The ground-state spin of Mn₈ as an 8-site fragment of the face-centred cubic lattice

Sites 1, 2, 4…8 are Mn⁴⁺ (s = 3/2); site 3 is Mn³⁺ (s = 2). H = Σ J Sᵢ·Sⱼ over 14 bonds (model values, cm⁻¹):
J = 40 on 1–3, 2–3, 3–4, 3–5, 3–6
J = 10 on 2–5, 2–6, 5–6, 7–8
J = −10 on 1–4, 5–7, 5–8, 6–7, 6–8
Without diagonalizing, which total spin from 1/2 to 25/2 has the least energy E(S)? M is the total Sᶻ.

Bounds are rounded outwards (lower ones down, upper ones up) unless marked “about”. Differences and the percentage come from the printed bounds.

Lieb–Mattis fails on the loop 2–3–5–2, with its 3 antiferromagnetic bonds. A best collinear state turns 3 down and frustrates 2–5, 2–6, 5–6, 7–8, for an energy −802.5 + 2×90 = −622.5 and |M| = 17/2.

S(A) sums the spins on the sites A, and a ⊗ b → c gives the sizes of two spins and of their sum. In a coupled state Sᵢ acts as gᵢS(A) (projection theorem), with g = 1 at first. Joining A to B adds the energy K times the product S(A)·S(B), where K = Σ J gᵢgⱼ over the bonds between them:
  Align S(1,2,4,5,6) to 15/2: g = 1/5, inner bonds −10×2.25 + 3×10×2.25 = 45.
  S₇ with S₈, 3/2 ⊗ 3/2 → 2: product (6 − 3.75 − 3.75)/2 = −0.75, K = 10, energy −7.5; g scales by 1/2 and 1/2.
  S(1,2,4,5,6) with S₃, 15/2 ⊗ 2 → 11/2: product (35.75 − 63.75 − 6)/2 = −17, K = 5×40×(1/5) = 40, energy −680; g scales by (63.75 − 17)/35.75 = 17/13 and −4/13.
  S(1…6) with S(7,8), 11/2 ⊗ 2 → 15/2: product (63.75 − 35.75 − 6)/2 = 11, K = −4×10×(17/65)×(1/2) = −68/13, energy −748/13.
So min E ≤ 45 − 7.5 − 680 − 748/13 = −18201/26, with S = 15/2. A matrix-product state certifies E(15/2) ≤ −700.43. Any sector with a lower bound above that is out.

Split H − 268M into solvable pieces, whose minima add up to a lower bound. M′ is a piece's own M:
  −10 S₁·S₄ − 14M′ is least at 3/2 ⊗ 3/2 → 3: 10×(−2.25) − 14×3 = −64.5
  −10 S₅·S₇ is least at 3/2 ⊗ 3/2 → 3: 10×(−2.25) = −22.5; likewise S₅·S₈, S₆·S₇ and S₆·S₈
  10 S₇·S₈ − 30M′ is least at 3/2 ⊗ 3/2 → 2: 10×(−0.75) − 30×2 = −67.5
  4 S₃·S(1,2,4,5) − 24M′ is least at 2 ⊗ 6 → 5: 4×(−9) − 24×5 = −156; likewise S₃·S(1,2,4,6)
  4 S₃·S(1,4,5,6) − 24M′ is least at 2 ⊗ 6 → 5: 4×(−9) − 24×5 = −156
  28 S₃·S(1,2,4,5,6) − 182M′ is least at 2 ⊗ 15/2 → 11/2: 28×(−17) − 182×(11/2) = −1477
  3 S(2,5,6)² − 24M′ is least at spin 7/2: 3×15.75 − 24×(7/2) = −36.75
  2 S(2,3,5,6)² − 14M′ is least at spin 5/2: 2×8.75 − 14×(5/2) = −17.5
Bonds in several pieces get their full J: 28 + 3×4 = 40 on 1–3, 2–3, 3–5; 6 + 4 = 10 on 2–5, 5–6 (and bonds equivalent by symmetry). The pieces' fields total 182 + 3×24 + 14 = 268 on 1…6; 30 on 7, 8. The field missing on single spins costs at most 2×238×(3/2) = 714. Subtract the squares' s(s+1) terms, 68.25. The sum is −64.5 − 4×22.5 − 67.5 − 2×156 − 156 − 1477 − 36.75 − 17.5 − 714 − 68.25 = −3003.5, so at M = S, E(S) ≥ −3003.5 + 268S. That reaches −700.43 at S ≈ 8.59, and excludes S ≥ 19/2.

A moment bound minimizes ⟨H⟩ requiring only ⟨O†O⟩ ≥ 0 for spin polynomials O of a given degree (at degree 3, scalars and vectors on connected sites), and that S² acts as S(S+1) in the moments used. Optimality adds two facts about a sector's lowest state: ⟨[H, Sᵢ·Sⱼ×Sₖ]⟩ = 0, and ⟨[O, [H, O]]⟩ ≥ 0 for O = Σ c Sᵢ·Sⱼ. Certified bounds on E(S) (costs are for S = 15/2), with a dash where one wasn't run:
S | multiplets | degree 1 (13 moments, <0.1 s) ≥ | degree 2 (137, <0.1 s) ≥ | + optimality (137, 0.2 s) ≥ | + degree 3 (552, 0.7 s) ≥ | trial ≤
1/2 | 790 | −660.94 | – | – | – | –
3/2 | 1400 | −703.01 | −542.28 | – | – | –
5/2 | 1715 | −743.17 | −575.66 | – | – | –
7/2 | 1715 | −782.89 | −609.55 | – | – | –
9/2 | 1470 | −823.03 | −644.23 | – | – | –
11/2 | 1100 | −865.32 | −672.51 | – | – | –
13/2 | 721 | −903.55 | −691.45 | −691.45 | −691.44 | −691.43
15/2 | 412 | −937.47 | −700.47 | −700.45 | −700.44 | −700.43
17/2 | 203 | −963.72 | −699.52 | −699.51 | −699.50 | −699.49
The spins not listed are already excluded.

Degree 1 removes S = 1/2; degree 2 removes S = 3/2 to 13/2 and 17/2. E(15/2) is enclosed to 0.01 cm⁻¹ (0.0014% of 700.43). So the ground state has S = 15/2, and not the collinear 17/2. The lowest level of another spin lies between −699.5 + 700.43 = 0.93 and −699.49 + 700.44 = 0.95 cm⁻¹ higher. In H − hM, no higher spin crosses before h = 0.93 cm⁻¹, about 1.0 T at g = 2 (0.9337 cm⁻¹ per tesla).

Uncertified mean ⟨Sᶻᵢ⟩ at M = S = 15/2 in the last relaxation (trial state in brackets): 1.44 (1.44) on {1,4}, 1.44 (1.44) on {2}, −1.71 (−1.71) on {3}, 1.45 (1.45) on {5,6}, 1.00 (1.00) on {7,8}. Over all sites they add up to M, apart from rounding.